Three lower bounds compared for a sech-type well in two-dimensional hyperbolic space

(a) A particle in two-dimensional hyperbolic space of curvature −1 has H = −∇² + V with V = −4 sech⁴r (ħ²/2m = 1), where r is the distance from a fixed point. E₀ is its lowest energy. Bound E₀ by a solvable potential, by a factorization and by Temple's inequality.
(b) As in (a), with V = −36 sech⁴r.

Bounds are rounded outwards (lower ones down, upper ones up), and energy variances are rounded up. Gaps, percentages and ratios of misses come from the rounded numbers as printed.

(a) The ground state has no node, so work among radial states. Here ∇²ψ = ψ″ + ψ′ coth r, with weight sinh r. Put y = sech²r ∈ (0, 1], so that y′ = −2y tanh r, tanh²r = 1 − y and V = −4y².

The Pöschl–Teller potential V₀ = −104y/25 has levels eₙ = 1/4 − (11/10 − 2n)² for n < 11/20, and a continuum from 1/4. Since
  V − V₀ = 104y/25 − 4y² = y(104/25 − 4y) ≥ 0
min–max gives E₀ ≥ −24/25.

For real W(r), integrating ‖ψ′ + Wψ‖² by parts gives H = A†A + U, with A = d/dr + W and U = V + div W − W², where div W = W′ + W coth r. As A†A ≥ 0, E₀ ≥ inf U, and a number lies under U if the difference can be written with no negative term. With W = (a + by) tanh r, U = a − a² + (a² − 2ab + a − b)y + (2ab − b² + 3b − 4)y² + b²y³, and inf U is largest near a = 1.20 and b = 0.707. For W = (6/5 + 7y/10) tanh r,
  div W = 6/5 + y/2 + 21y²/10 and W² = 36/25 + 6y/25 − 119y²/100 − 49y³/100
  U = −6/25 + 13y/50 − 71y²/100 + 49y³/100
  U + 6/25 = 13y/50 − 71y²/100 + 49y³/100 = (49/100)y(y − 71/98)² + 11y/3920 ≥ 0
so E₀ ≥ −6/25 = −0.24.

Let E₁ be the bottom of the rest of the spectrum in this sector. The Pöschl–Teller potential V₀ = −6y has levels eₙ = 1/4 − (3/2 − 2n)² for n < 3/4, and a continuum from 1/4. Since
  V − V₀ = 6y − 4y² = y(6 − 4y) ≥ 0
min–max gives E₁ ≥ 1/4. If E₁ ≥ ρ, then (H − E₀)(H − ρ) ≥ 0, so a state of mean energy η < ρ and variance σ² gives Temple's bounds η − σ²/(ρ − η) ≤ E₀ ≤ η.

For ψ = (1 + y/2)φ with φ = (sech r)^(7/6), Hψ = (−7/36 − 65y/72 + 187y²/72 − 2y³)φ. Averaging over the normalized φ², ⟨yⁿ⁺¹⟩/⟨yⁿ⟩ = (3n + 2)/(3n + 5), so ⟨y⟩ = 2/5, ⟨y²⟩ = 1/4, ⟨y³⟩ = 2/11, ⟨y⁴⟩ = 1/7, ⟨y⁵⟩ = 2/17 and ⟨y⁶⟩ = 1/10. Then
  ‖ψ‖² = ⟨1 + y + y²/4⟩ = 1 + 2/5 + 1/16 = 117/80
  (ψ, Hψ) = ⟨−7/36 − y + 103y²/48 − 101y³/144 − y⁴⟩ = −7/36 − 2/5 + 103/192 − 101/792 − 1/7 = −8091/24640
  ‖Hψ‖² = ⟨49/1296 + 455y/1296 − 337y²/1728 − 10139y³/2592 + 53689y⁴/5184 − 187y⁵/18 + 4y⁶⟩ = 49/1296 + 91/648 − 337/6912 − 10139/14256 + 53689/36288 − 11/9 + 2/5 = 7449/98560
so η = (−8091/24640)/(117/80) = −899/4004 and σ² = (7449/98560)/(117/80) − (899/4004)² < 0.00127. Thus E₀ ≥ −899/4004 − 0.00127/(1/4 + 899/4004) > −0.22721.

So −0.22721 ≤ E₀ ≤ −0.22452, a gap of 0.57% of the binding energy (0.475 below the continuum at 1/4). Numerically (uncertified) E₀ ≈ −0.224623. On the same scale the lower bounds −0.96000, −0.24000 and −0.22721 miss it by 155%, 3.2% and 0.54%, and the upper by 0.022%. Here Temple's inequality comes 0.015377/0.002587 ≈ 5.9 times closer than the factorization.

(b) Put y = sech²r ∈ (0, 1], so that y′ = −2y tanh r, tanh²r = 1 − y and V = −36y².

The Pöschl–Teller potential V₀ = −143y/4 has levels eₙ = 1/4 − (5 − 2n)² for n < 5/2, and a continuum from 1/4. Since
  V − V₀ + 1/4 = 1/4 + 143y/4 − 36y² = (1 − y)(1/4 + 36y) ≥ 0
min–max gives E₀ ≥ −99/4 − 1/4 = −25.

With W = (a + by) tanh r, U = a − a² + (a² − 2ab + a − b)y + (2ab − b² + 3b − 36)y² + b²y³, and inf U is largest near a = 5.12 and b = 2.39. For W = (51/10 + 12y/5) tanh r,
  div W = 51/10 + 27y/10 + 36y²/5 and W² = 2601/100 − 153y/100 − 468y²/25 − 144y³/25
  U = −2091/100 + 423y/100 − 252y²/25 + 144y³/25
  U + 843/40 = 33/200 + 423y/100 − 252y²/25 + 144y³/25 = (144/25)y(y − 9/10)² + (36/125)(y − 121/160)² + 231/800000 ≥ 0
so E₀ ≥ −843/40 = −21.075.

With the same comparison to V₀ = −143y/4, min–max gives E₁ ≥ −35/4 − 1/4 = −9.

For ψ = φ = sech⁷r, (H + 42)ψ = (56y − 36y²)φ. Averaging over the normalized φ², ⟨yⁿ⁺¹⟩/⟨yⁿ⟩ = (2n + 13)/(2n + 15), so ⟨y⟩ = 13/15, ⟨y²⟩ = 13/17, ⟨y³⟩ = 13/19 and ⟨y⁴⟩ = 13/21. Then
  (ψ, (H + 42)ψ) = ⟨56y − 36y²⟩ = 728/15 − 468/17 = 5356/255
  ‖(H + 42)ψ‖² = ⟨3136y² − 4032y³ + 1296y⁴⟩ = 40768/17 − 52416/19 + 5616/7 = 998608/2261
so η = −42 + 5356/255 = −5354/255 and σ² = 998608/2261 − (5356/255)² < 0.502. Thus E₀ ≥ −5354/255 − 0.502/(−9 + 5354/255) > −21.038.

So −21.038 ≤ E₀ ≤ −20.996, a gap of 0.28% of the zero-point energy (15.0). Numerically (uncertified) E₀ ≈ −21.0087. On the same scale the lower bounds −25.000, −21.075 and −21.038 miss it by 27%, 0.44% and 0.20%, and the upper by 0.085%. Here Temple's inequality comes 0.0663/0.0293 ≈ 2.3 times closer than the factorization.